Ising wheel of six spins with a uniform cavity mode

With Pauli matrices X, Y, Z, and no cut-off on the quanta, whose energy is the unit,
H = h + a†a + gV(a + a†), g = 0.3,
h = 0.25(X₁ + X₂ + X₃ + X₄ + X₅ + X₆) + 0.25(Z₁Z₂ + Z₁Z₃ + Z₁Z₄ + Z₁Z₅ + Z₁Z₆ + Z₂Z₃ + Z₂Z₆ + Z₃Z₄ + Z₄Z₅ + Z₅Z₆),
V = Z₁ + Z₂ + Z₃ + Z₄ + Z₅ + Z₆.
Enclose the lowest energy E.

Bounds are rounded outwards (lower ones down, upper ones up). Gaps come from the printed numbers.

h has the lowest level −1.8844. With |A|² = A†A, dropping |a + gV|² leaves h − 0.09V² ≥ −2.220, where
V² = 6 + 2(Z₁Z₂ + Z₁Z₃ + Z₁Z₄ + Z₁Z₅ + Z₁Z₆ + Z₂Z₃ + Z₂Z₄ + Z₂Z₅ + Z₂Z₆ + Z₃Z₄ + Z₃Z₅ + Z₃Z₆ + Z₄Z₅ + Z₄Z₆ + Z₅Z₆).
The bound ignores the commutators
C = [h, V] = −0.5i(Y₁ + Y₂ + Y₃ + Y₄ + Y₅ + Y₆),
D = [V, C] = −X₁ − X₂ − X₃ − X₄ − X₅ − X₆,
C†C = 1.5 + 0.5(Y₁Y₂ + Y₁Y₃ + Y₁Y₄ + Y₁Y₅ + Y₁Y₆ + Y₂Y₃ + Y₂Y₄ + Y₂Y₅ + Y₂Y₆ + Y₃Y₄ + Y₃Y₅ + Y₃Y₆ + Y₄Y₅ + Y₄Y₆ + Y₅Y₆).

Eigenstates have ⟨[H, Va]⟩ = ⟨(C − V)a − gV²⟩ = 0. Adding cg times this and its adjoint turns the square into |a + g(1 − c)V − gcC|², and leaves h − g²[(1 + c²)V² − c(1 − c)D + c²C†C]. Its lowest level, a lower bound on E for any c, is at least −2.184 at c = 0.1, −2.175 at 0.15, −2.174 at 0.2, −2.179 at 0.25 and −2.191 at 0.3 (near the best of eleven values tried, 10 ms in all). For c = 0.2 the operator is
h − 0.0936V² + 0.0144D − 0.0036C†C = −0.567 + 0.2356(X₁ + X₂ + X₃ + X₄ + X₅ + X₆) − 0.0018(Y₁Y₂ + Y₁Y₃ + Y₁Y₄ + Y₁Y₅ + Y₁Y₆ + Y₂Y₃ + Y₂Y₄ + Y₂Y₅ + Y₂Y₆ + Y₃Y₄ + Y₃Y₅ + Y₃Y₆ + Y₄Y₅ + Y₄Y₆ + Y₅Y₆) + 0.0628(Z₁Z₂ + Z₁Z₃ + Z₁Z₄ + Z₁Z₅ + Z₁Z₆ + Z₂Z₃ + Z₂Z₆ + Z₃Z₄ + Z₄Z₅ + Z₅Z₆) − 0.1872(Z₂Z₄ + Z₂Z₅ + Z₃Z₅ + Z₃Z₆ + Z₄Z₆).

The adiabatic bound works with the coordinate q = (a + a†)/2 instead. The zero-point energy of an oscillator of frequency κ gives a†a ≥ (1 − κ²)q² − (1 − κ)/2, and what is left can be minimized at each q. The lowest level of h + 0.6qV is concave in q, so it lies above its chords, and its slope is at most 3.6 in size. At q = 0, ±0.4, …, ±2.4 it is at least −1.885, −2.029, −2.509, −3.274, −4.185, −5.232, −6.464. With κ = 0.25 the worst piece is −0.979 − 1.9125q + 0.9375q² − 0.375, at q ≈ 1.020, so E ≥ −2.330. A finer and wider grid gives −2.307 at κ = 0.25, and a coherent state at q = 0 gives E ≤ −1.884.

Ritz gives −1.999 with 1 quantum, −2.039 with 2, −2.0690 with 4 and −2.074651 with 8. From below, E ≥ x if every 64×64 pivot Fₙ = h + n − x − (n + 1)g²VFₙ₊₁⁻¹V is positive, where a completed square shows Fₙ ≥ n/2 for large n. With that and Ritz at 23 quanta, E is in [−2.0746964, −2.0746963] (70 ms). Relative to the shift from h's level (≈ 0.190) the gaps are 76% (square), 52% (commutator) and 122% (adiabatic).

uncertified means | h | V² | D | C†C
lowest level at c = 0 | −1.61 | 6.80 | 5.38 | 1.34
at c = 0.2 | −1.54 | 7.52 | 5.27 | 1.25
Ritz state, with ⟨a†a⟩ ≈ 0.36 | −1.54 | 6.40 | 4.86 | 2.26

As g varies, with the lower bounds on the left:
g | square | commutator (c) | adiabatic (κ) | E | coherent state
0.075 | −1.899 | −1.895 (0.25) | −1.905 (0.96) | [−1.892, −1.891] | −1.884
0.15 | −1.942 | −1.928 (0.25) | −1.960 (0.85) | [−1.914, −1.913] | −1.884
0.225 | −2.030 | −1.998 (0.25) | −2.060 (0.65) | [−1.959, −1.958] | −1.884
0.3 | −2.220 | −2.174 (0.2) | −2.307 (0.25) | [−2.075, −2.074] | −1.884
0.45 | −4.954 | −4.952 (0.02) | −5.403 (0.05) | [−4.919, −4.918] | −4.908
0.6 | −10.529 | −10.528 (0.01) | −11.014 (0) | [−10.516, −10.515] | −10.505